# Squares built from the electrons' equations of motion: H₆⁻ on a cubic lattice with spacing 1.05 Å

H₆⁻, on the sites (0,0,0), (0,0,1), (1,0,0), (1,1,0), (2,0,0), (3,0,0) of a cubic lattice with spacing 1.05 Å. We keep all 7 electrons, in 6 atom-centred combinations of ROHF/6-31G orbitals of the doublet. They are 1 = s(H1), 2 = s(H2), 3 = s(H3), 4 = s(H4), 5 = s(H5), 6 = s(H6). Only the Coulomb integrals (pp|qq) are kept, and the mean field of the others is included in h. Off-diagonal elements of h that are smaller than 20 millihartree are dropped.

H = Σ h_pq E_pq + ½ Σ (pq|rs) (E_pq E_rs − δ_qr E_ps), where E_pq = a†_p↑ a_q↑ + a†_p↓ a_q↓. It is defined by these rounded integrals, in units of 10 millihartree, with h_pq = h_qp and (pq|rs) = (qp|rs) = (rs|pq). Any others are zero.
h11 = −201, h22 = −183, h33 = −230, h44 = −197, h55 = −208, h66 = −163, h12 = −21, h13 = −25, h14 = −5, h15 = 7, h23 = −3, h24 = −4, h34 = −15, h35 = −28, h36 = 8, h45 = −6, h56 = −26
(11|11) = 80, (11|22) = 39, (11|33) = 42, (11|44) = 30, (11|55) = 24, (11|66) = 16, (22|22) = 67, (22|33) = 32, (22|44) = 26, (22|55) = 22, (22|66) = 15, (33|33) = 78, (33|44) = 37, (33|55) = 44, (33|66) = 24, (44|44) = 59, (44|55) = 31, (44|66) = 21, (55|55) = 83, (55|66) = 41, (66|66) = 67

Proved bounds are rounded outwards, and the gaps between them come from the printed numbers. Means, estimates and other approximate numbers below are rounded one at a time, so a list of them can miss its exact total in the last digit, and one that shows as zero may just be small. The bounds and gains that are used to compare choices come from unrounded coefficients, so a proof with rounded ones can differ from them. Choices that are combined are tuned again together, so their gains do not simply add.

The aim is to bound the lowest energy E of 7 electrons from below, with one pair of squares for each spin orbital. Write a1 = a_1↑, s1↓ = 2 a†_1↓ a_1↓ − 1, z1 = E_11 − 1, T12 = E_12 + E_21 and |A|² = A†A. In these terms,
H = −738 − 10 z1 − 15.5 z2 − 12 z3 − 22.5 z4 − 4.5 z5 − 12.5 z6 − 21 T12 − 25 T13 − 5 T14 + 7 T15 − 3 T23 − 4 T24 − 15 T34 − 28 T35 + 8 T36 − 6 T45 − 26 T56 + 40 z1² + 33.5 z2² + 39 z3² + 29.5 z4² + 41.5 z5² + 33.5 z6² + 39 z1 z2 + 42 z1 z3 + 30 z1 z4 + 24 z1 z5 + 16 z1 z6 + 32 z2 z3 + 26 z2 z4 + 22 z2 z5 + 15 z2 z6 + 37 z3 z4 + 44 z3 z5 + 24 z3 z6 + 31 z4 z5 + 21 z4 z6 + 41 z5 z6

## A trial state

For an upper bound use a Gutzwiller state ψ. Start from the determinant with these molecular orbitals, given as unnormalized combinations of orbitals 1 to 6:
two electrons in each of (8, 0, 20, 20, 11, 0), (12, 20, 1, −4, −3, 0) and (−2, 2, −1, −4, 11, 20)
one up electron in (−6, 7, −14, 20, −5, 5)
Expand it in occupations of the original orbitals, and multiply each term by g_p for every doubly occupied p, with g = (0.85, 0.55, 0.8, 0.7, 0.85, 0.65).
Summing exactly over its determinants gives, after rounding,
⟨z⟩ ≈ (−0.07, 0.24, 0.16, 0.38, −0.06, 0.34), with the variances (0.39, 0.33, 0.41, 0.24, 0.41, 0.35)
⟨T12⟩ ≈ 1.59, ⟨T13⟩ ≈ 0.96, ⟨T14⟩ ≈ −0.01, ⟨T15⟩ ≈ −0.09, ⟨T23⟩ ≈ −0.30, ⟨T24⟩ ≈ −0.24, ⟨T34⟩ ≈ 0.82, ⟨T35⟩ ≈ 1.00, ⟨T36⟩ ≈ −0.48, ⟨T45⟩ ≈ 0.32, ⟨T56⟩ ≈ 1.57
and E ≤ −841.26.

## The squares

The commutator [a_p, H] is a sum of hops h_pq a_q, plus a_p times the potential of the other electrons. Take an operator of that form, with adjustable coefficients:
B_p = (φ_p + Δ_p s_p↓) a_p + Σ f_pq a_q, with φ_p = v_p + Σ Λ_pq z_q, and both sums over q ≠ p.
If B_p were exactly [a_p, H − μN], and removing an electron from p and adding one to it each cost a sharp energy w, measured from the chemical potential μ, then w a_p + B_p and w a_p† − B_p† would both annihilate the ground state. Scaling w and B_p together only changes the weight of their squares, so our w needn't be that energy. So let G_p be (|w a_p + B_p|² + |w a_p† − B_p†|²)/4w, plus the same with the spins exchanged. Its terms with six fermion operators cancel, and expanding gives
G_p = w/2 + ½ Σ f_pq (1 − Λ_pq/2w) T_pq + Δ_p (2 z_p² − 1) + (1 + Δ_p/w) φ_p z_p + (Σ f_pq² + Δ_p² + φ_p²)/2w ≥ 0.
We allow an f_pq only where h_pq isn't zero. Then f_pq + f_qp ≈ 2 h_pq would pay for a whole hop, though it is usually best to pay for only part. Each Δ_p takes 2 Δ_p z_p² out of the repulsion, and the constant is least when w² ≈ Σ f_pq² + Δ_p² + v_p². Whatever hopping is left over can still be bounded by filling levels, and whatever repulsion is left over can be dropped, so long as it stays positive.

## Using only each orbital's own repulsion

Begin with every Λ = 0. For charges that add up to zero, the repulsion is at least about 12.9 Σ z², so equal Δ could be at most about 6.5. Tuning all the coefficients numerically, and keeping the best of five attempts after rounding, gives
w1 = 23.2, B1 = (0.3 + 8.4 s1↓) a1 − 17.6 a2 − 12.2 a3 + 0.8 a4 + 3 a5
w2 = 11.7, B2 = (−5.3 + 7 s2↓) a2 − 8.9 a1 + 1.3 a3 + 0.6 a4
w3 = 9.7, B3 = (−0.5 + 3.9 s3↓) a3 − 5.1 a1 + 1.1 a2 − 4.4 a4 − 5.4 a5 + 1.7 a6
w4 = 10, B4 = (−6.7 + 8.5 s4↓) a4 + 0.3 a1 + 0.5 a2 − 4.5 a3 − 1.6 a5
w5 = 25.4, B5 = (−0.2 + 7.6 s5↓) a5 + 3.3 a1 − 14.2 a3 − 4 a4 − 18.9 a6
w6 = 10.6, B6 = (−5.4 + 6.2 s6↓) a6 + 1.8 a3 − 7.9 a5

Expanded and rounded, without the terms that round to zero, these give
G1 ≈ 14.8 + 0.4 z1 − 8.8 T12 − 6.1 T13 + 0.4 T14 + 1.5 T15 + 16.8 z1²
G2 ≈ 5.6 − 8.5 z2 − 4.5 T12 + 0.7 T23 + 0.3 T24 + 14 z2²
G3 ≈ 5.8 − 0.7 z3 − 2.6 T13 + 0.6 T23 − 2.2 T34 − 2.7 T35 + 0.9 T36 + 7.8 z3²
G4 ≈ 3.5 − 12.4 z4 + 0.2 T14 + 0.3 T24 − 2.3 T34 − 0.8 T45 + 17 z4²
G5 ≈ 17.8 − 0.3 z5 + 1.7 T15 − 7.1 T35 − 2 T45 − 9.5 T56 + 15.2 z5²
G6 ≈ 5.4 − 8.6 z6 + 0.9 T36 − 4 T56 + 12.4 z6²

What the unrounded G leave is
H − Σ G ≈ −790.9 − 10.4 z1 − 7 z2 − 11.3 z3 − 10.1 z4 − 4.2 z5 − 3.9 z6 − 7.8 T12 − 16.4 T13 − 5.6 T14 + 3.9 T15 − 4.2 T23 − 4.6 T24 − 10.6 T34 − 18.2 T35 + 6.3 T36 − 3.2 T45 − 12.6 T56 + 23.2 z1² + 19.5 z2² + 31.2 z3² + 12.5 z4² + 26.3 z5² + 21.1 z6² + 39 z1 z2 + 42 z1 z3 + 30 z1 z4 + 24 z1 z5 + 16 z1 z6 + 32 z2 z3 + 26 z2 z4 + 22 z2 z5 + 15 z2 z6 + 37 z3 z4 + 44 z3 z5 + 24 z3 z6 + 31 z4 z5 + 21 z4 z6 + 41 z5 z6
Exact elimination shows that its quadratic part W(z), before rounding, is nonnegative for charges that add up to zero, so we can drop the square W(z − m), with the tuned centre m = (0, 0.27, 0.03, 0.38, 0.01, 0.31), which has the same sum as z. With the unrounded coefficients, that leaves a constant of at least −926.83 and a matrix of terms in the E_pq whose eigenvalues, rounded down, are −10.19, 10.5, 20, 20.95, 27.5 and 54.24. Filling the lowest gives E ≥ −926.83 − 2·10.19 + 2·10.5 + 2·20 + 20.95 = −865.26.

The lower bound is at most 24.00 below the upper bound. Evaluating each nonnegative part in ψ shows where that slack lies.

| part | slack |
| --- | --- |
| G1 | 1.35 |
| G2 | 1.61 |
| G3 | 1.55 |
| G4 | 3.20 |
| G5 | 1.43 |
| G6 | 1.60 |
| the dropped square W(z − m) | 10.11 |
| the one-electron part, above its minimum | 3.12 |
| rounding of the total and of the rows above | 0.03 |

## Adding the other orbitals' charges

The Δ are limited by the patterns of charges on which W nearly vanishes, and it is smallest on about (−0.1, −0.3, −0.3, 1.0, −0.2, −0.1). These squares make each charge fluctuate, but say nothing about how different charges are correlated, so the bound acts as if they fluctuated together in the cheapest way. A term Λ_pq lets G_p limit the covariance of z_p and z_q, so it should help most where the covariance that the bound assumes is furthest from that in ψ. The table has the ten pairs with the largest (pp|qq) + |h_pq|, and we try no others. The last column is the gain from allowing that pair's two Λ (computed, allowing several squares for each orbital, and not proved).

| pair | covariance that the bound assumes | in ψ | gain |
| --- | --- | --- | --- |
| 1–2 | −0.24 | −0.24 | 0.41 |
| 1–3 | −0.31 | −0.10 | 1.15 |
| 1–4 | 0.14 | −0.02 | 0.61 |
| 1–5 | 0.33 | −0.01 | 1.38 |
| 2–3 | 0.23 | −0.02 | 1.08 |
| 3–4 | −0.14 | −0.14 | 0.33 |
| 3–5 | −0.32 | −0.11 | 2.01 |
| 3–6 | 0.23 | −0.03 | 2.03 |
| 4–5 | 0.15 | −0.03 | 0.58 |
| 5–6 | −0.25 | −0.25 | 0.96 |

A pair can help with others though not alone, so we start from all those in the table, and leave out each in turn, smallest gain first, if 90% of their combined gain remains. With several squares still allowed, all the pairs in the table would together gain about 5.06, and 1–3, 2–3, 3–5 and 5–6 alone give 4.63 of that. Tuning again as before, with just one G for each orbital, gives
w1 = 27.3, B1 = (0.5 + 10.3 s1↓ + 2.7 z3) a1 − 20.6 a2 − 13.7 a3 + 0.8 a4 + 3.6 a5
w2 = 10.6, B2 = (−4.8 + 6.4 s2↓ − 1.6 z3) a2 − 7.9 a1 + 1.1 a3 + 0.6 a4
w3 = 21.3, B3 = (−1.1 + 9.6 s3↓ + 3.4 z1 + 1.8 z2 + 2.5 z5) a3 − 10.3 a1 + 2 a2 − 9.7 a4 − 11.1 a5 + 3.1 a6
w4 = 5.2, B4 = (−3.8 + 4.4 s4↓) a4 + 0.2 a1 + 0.3 a2 − 2.4 a3 − 0.8 a5
w5 = 36.1, B5 = (−2.5 + 13.4 s5↓ + 6.7 z3 + 8.3 z6) a5 + 4.8 a1 − 18.2 a3 − 5.8 a4 − 23.9 a6
w6 = 21, B6 = (−11.1 + 13.9 s6↓ + 7.2 z5) a6 + 3.1 a3 − 13 a5

Expanded and rounded, without the terms that round to zero, these give
G1 ≈ 16.8 + 0.7 z1 − 10.3 T12 − 6.5 T13 + 0.4 T14 + 1.8 T15 + 20.6 z1² + 0.1 z3² + 3.7 z1 z3
G2 ≈ 4.9 − 7.7 z2 + 0.7 z3 − 4 T12 + 0.6 T23 + 0.3 T24 + 12.8 z2² + 0.1 z3² − 2.6 z2 z3
G3 ≈ 11.2 − 0.2 z1 − 0.1 z2 − 1.6 z3 − 0.1 z5 − 4.7 T13 + T23 − 4.9 T34 − 5.2 T35 + 1.6 T36 + 0.3 z1² + 0.1 z2² + 19.2 z3² + 0.1 z5² + 0.3 z1 z2 + 4.9 z1 z3 + 0.4 z1 z5 + 2.6 z2 z3 + 0.2 z2 z5 + 3.6 z3 z5
G4 ≈ 2.1 − 7 z4 + 0.1 T14 + 0.2 T24 − 1.2 T34 − 0.4 T45 + 8.8 z4²
G5 ≈ 20.5 − 0.5 z3 − 3.4 z5 − 0.6 z6 + 2.4 T15 − 8.3 T35 − 2.9 T45 − 10.6 T56 + 0.6 z3² + 26.8 z5² + z6² + 9.2 z3 z5 + 1.5 z3 z6 + 11.4 z5 z6
G6 ≈ 8.4 − 3.8 z5 − 18.4 z6 + 1.6 T36 − 5.4 T56 + 1.2 z5² + 27.8 z6² + 12 z5 z6

What the unrounded G leave is
H − Σ G ≈ −801.8 − 10.5 z1 − 7.7 z2 − 10.7 z3 − 15.5 z4 + 2.9 z5 + 6.5 z6 − 6.8 T12 − 13.7 T13 − 5.5 T14 + 2.8 T15 − 4.5 T23 − 4.5 T24 − 9 T34 − 14.5 T35 + 4.9 T36 − 2.7 T45 − 10 T56 + 19.1 z1² + 20.6 z2² + 18.9 z3² + 20.7 z4² + 13.3 z5² + 4.7 z6² + 38.7 z1 z2 + 33.3 z1 z3 + 30 z1 z4 + 23.6 z1 z5 + 16 z1 z6 + 32 z2 z3 + 26 z2 z4 + 21.8 z2 z5 + 15 z2 z6 + 37 z3 z4 + 31.2 z3 z5 + 22.5 z3 z6 + 31 z4 z5 + 21 z4 z6 + 17.7 z5 z6
Exact elimination shows that its quadratic part W(z), before rounding, is nonnegative for charges that add up to zero, so we can drop the square W(z − m), with the tuned centre m = (−0.02, 0.29, 0.02, 0.39, 0, 0.32), which has the same sum as z. With the unrounded coefficients, that leaves a constant of at least −935.32 and a matrix of terms in the E_pq whose eigenvalues, rounded down, are −6.84, 12.88, 20.64, 21.02, 25.98 and 47.41. Filling the lowest gives E ≥ −935.32 − 2·6.84 + 2·12.88 + 2·20.64 + 21.02 = −860.94.

The lower bound is at most 19.68 below the upper bound. Evaluating each nonnegative part in ψ shows where that slack lies.

| part | slack |
| --- | --- |
| G1 | 1.59 |
| G2 | 1.59 |
| G3 | 3.60 |
| G4 | 1.66 |
| G5 | 2.24 |
| G6 | 3.36 |
| the dropped square W(z − m) | 2.99 |
| the one-electron part, above its minimum | 2.64 |
| rounding of the total and of the rows above | 0.01 |

## Result

So −860.94 ≤ E ≤ −841.26 is proved for this Hamiltonian. The window is 19.68 wide (about 197 millihartree). Diagonalizing in floating point gives E ≈ −841.85, which isn't part of the proof.